A wire network of eight cells at flux 1/5 per square

· 1 2 3 ·
· 1 4 5 6
· 7 8 8 6
7 7 · · ·

Equal digits mark the unit squares of one cell, and thin wires follow the cells' outlines. With f = 1/5 flux quanta per square, bound the lowest eigenvalue λ of (−i d/ds − a)², where a is the vector potential along a wire and junctions are Kirchhoff. In a superconductor, λ sets the Little–Parks shift of Tc.

Bounds are rounded outwards (lower ones down, upper ones up). Percentages come from the printed bounds.

From the picture's lower left corner, the junctions are at A(2, 4), B(3, 4), C(2, 3), D(3, 3), E(4, 3), F(1, 2), G(2, 2), H(3, 2), I(4, 2), J(2, 1), K(4, 1). A ring of length P whose flux is δ from an integer costs at least (2πδ/P)². Share out each wire's kinetic energy among rings:

cells enclosed | wires | P | flux | level | share | share×level ≥
1 | AC AF CG FG | 6 | 2/5 | 4π²/225 | 2/5 | 0.0701
6 | EI EK IK | 6 | 2/5 | 4π²/225 | 2/5 | 0.0701
7 | FG FJ GJ | 8 | 3/5 | π²/100 | 3/5 | 0.0592
8 | GH GJ HI IK JK | 6 | 2/5 | 4π²/225 | 2/5 | 0.0701
2, 3 | AB AC BE CD DE | 6 | 2/5 | 4π²/225 | 3/10 | 0.0526
2, 4 | AB AC BD CG DH GH | 6 | 2/5 | 4π²/225 | 1/10 | 0.0175
3, 5 | BD BE DH EI HI | 6 | 2/5 | 4π²/225 | 3/10 | 0.0526
4, 5 | CD CG DE EI GH HI | 6 | 2/5 | 4π²/225 | 1/10 | 0.0175
1, 4, 7, 8 | AC AF CD DH FJ HI IK JK | 16 | 8/5 | π²/400 | 1/5 | 0.0049
1, 2, 4, 5, 6, 7, 8 | AB AF BD DE EK FJ JK | 18 | 12/5 | 4π²/2025 | 1/10 | 0.0019
1, 2, 3, 4, 5, 6, 7, 8 | AB AF BE EK FJ JK | 18 | 13/5 | 4π²/2025 | 1/10 | 0.0019

No wire's shares may exceed 1 in all, and each wire collects share×level from every ring through it. The phase θ is for later.

wire | cells beside it | ℓ | θ = 2πf∫x dy | share used | cost per probability
AB | 2 | 1 | 0 | 3/5 | 0.0526 + 0.0175 + 0.0019 + 0.0019 = 0.0739
AC | 1, 2 | 1 | −4π/5 | 1 | 0.0701 + 0.0526 + 0.0175 + 0.0049 = 0.1451
AF | 1 | 3 | −4π/5 | 4/5 | 0.0701 + 0.0049 + 0.0019 + 0.0019 = 0.0788
BD | 2, 3 | 1 | −6π/5 | 1/2 | 0.0175 + 0.0526 + 0.0019 = 0.0720
BE | 3 | 2 | −8π/5 | 7/10 | 0.0526 + 0.0526 + 0.0019 = 0.1071
CD | 2, 4 | 1 | 0 | 3/5 | 0.0526 + 0.0175 + 0.0049 = 0.0750
CG | 1, 4 | 1 | −4π/5 | 3/5 | 0.0701 + 0.0175 + 0.0175 = 0.1051
DE | 3, 5 | 1 | 0 | 1/2 | 0.0526 + 0.0175 + 0.0019 = 0.0720
DH | 4, 5 | 1 | −6π/5 | 3/5 | 0.0175 + 0.0526 + 0.0049 = 0.0750
EI | 5, 6 | 1 | −8π/5 | 4/5 | 0.0701 + 0.0526 + 0.0175 = 0.1402
EK | 6 | 4 | −4π | 3/5 | 0.0701 + 0.0019 + 0.0019 = 0.0739
FG | 1, 7 | 1 | 0 | 1 | 0.0701 + 0.0592 = 0.1293
FJ | 7 | 6 | 2π/5 | 1 | 0.0592 + 0.0049 + 0.0019 + 0.0019 = 0.0679
GH | 4, 8 | 1 | 0 | 3/5 | 0.0701 + 0.0175 + 0.0175 = 0.1051
GJ | 7, 8 | 1 | −4π/5 | 1 | 0.0592 + 0.0701 = 0.1293
HI | 5, 8 | 1 | 0 | 1 | 0.0701 + 0.0526 + 0.0175 + 0.0049 = 0.1451
IK | 6, 8 | 1 | −8π/5 | 1 | 0.0701 + 0.0701 + 0.0049 = 0.1451
JK | 8 | 2 | 0 | 4/5 | 0.0701 + 0.0049 + 0.0019 + 0.0019 = 0.0788

The cheapest wire bounds the whole, so λ ≥ 0.0679, set by FJ. From above, London's trial state has constant modulus. If its phase winds (1, 0, 0, 0, 0, 0, 0, 1) times around the cells, its loop currents 2πj obey Kirchhoff's equations, with lengths as resistances and winding − flux as the source:

6j₁ − j₂ − j₄ − j₇ = 1 − 2/5
−j₁ + 4j₂ − j₃ − j₄ = −1/5
−j₂ + 4j₃ − j₅ = −1/5
−j₁ − j₂ + 4j₄ − j₅ − j₈ = −1/5
−j₃ − j₄ + 4j₅ − j₆ − j₈ = −1/5
−j₅ + 6j₆ − j₈ = −2/5
−j₁ + 8j₇ − j₈ = −3/5
−j₄ − j₅ − j₆ − j₇ + 6j₈ = 1 − 2/5

Thus j ≈ (0.067956, −0.071088, −0.091143, −0.061164, −0.093484, −0.073587, −0.060011, 0.051959), and Σj×(right side) ≈ 0.200766. Times 4π², over the total length 30, this gives λ ≤ 0.2642. The windings (1, 0, 0, 0, 0, 0, 1, 1) give the next-lowest value, 0.2804.

Solving on each wire gives an exact count. The levels below k² number Σ⌊kℓ/π⌋ plus the negative pivots of the Hermitian matrix with diagonal Σ cot kℓ and off-diagonals −Σexp(iθ)/sin kℓ.

Here every kℓ is below π, so only the pivots count.

k | pivots, A to K | count
0.382 | 5.43, 4.70, 5.77, 6.86, 4.32, 1.62, 5.17, 4.70, 4.18, 0.823, 0.014 | 0
0.3821 | 5.43, 4.70, 5.77, 6.86, 4.31, 1.61, 5.16, 4.70, 4.18, 0.818, −0.0012 | 1

The count gives 0.145924 ≤ λ ≤ 0.146001. The rings reach 47% of that upper bound, and London's exceeds it by 81%.

The three methods at this and other fields:

flux f | rings' bound, best shares | λ | London's bound | windings
1/16 | 0.0347 | 0.0534 to 0.0535 | 0.0548 | (0, 0, 0, 0, 0, 0, 0, 0)
1/8 | 0.0657 | 0.142 to 0.143 | 0.191 | (0, 0, 0, 0, 0, 0, 0, 1)
3/16 | 0.0786 | 0.148 to 0.149 | 0.254 | (1, 0, 0, 0, 0, 0, 0, 1)
1/5 | 0.0714 | 0.145924 to 0.146001 | 0.265 | (1, 0, 0, 0, 0, 0, 0, 1)
1/4 | 0.0503 | 0.127 to 0.128 | 0.276 | (1, 0, 0, 0, 0, 1, 1, 1)
3/8 | 0.0296 | 0.0959 to 0.0960 | 0.269 | (1, 0, 1, 0, 0, 1, 1, 1)
1/2 | 0.0917 | 0.136 to 0.137 | 0.264 | (1, 0, 1, 1, 0, 1, 2, 1)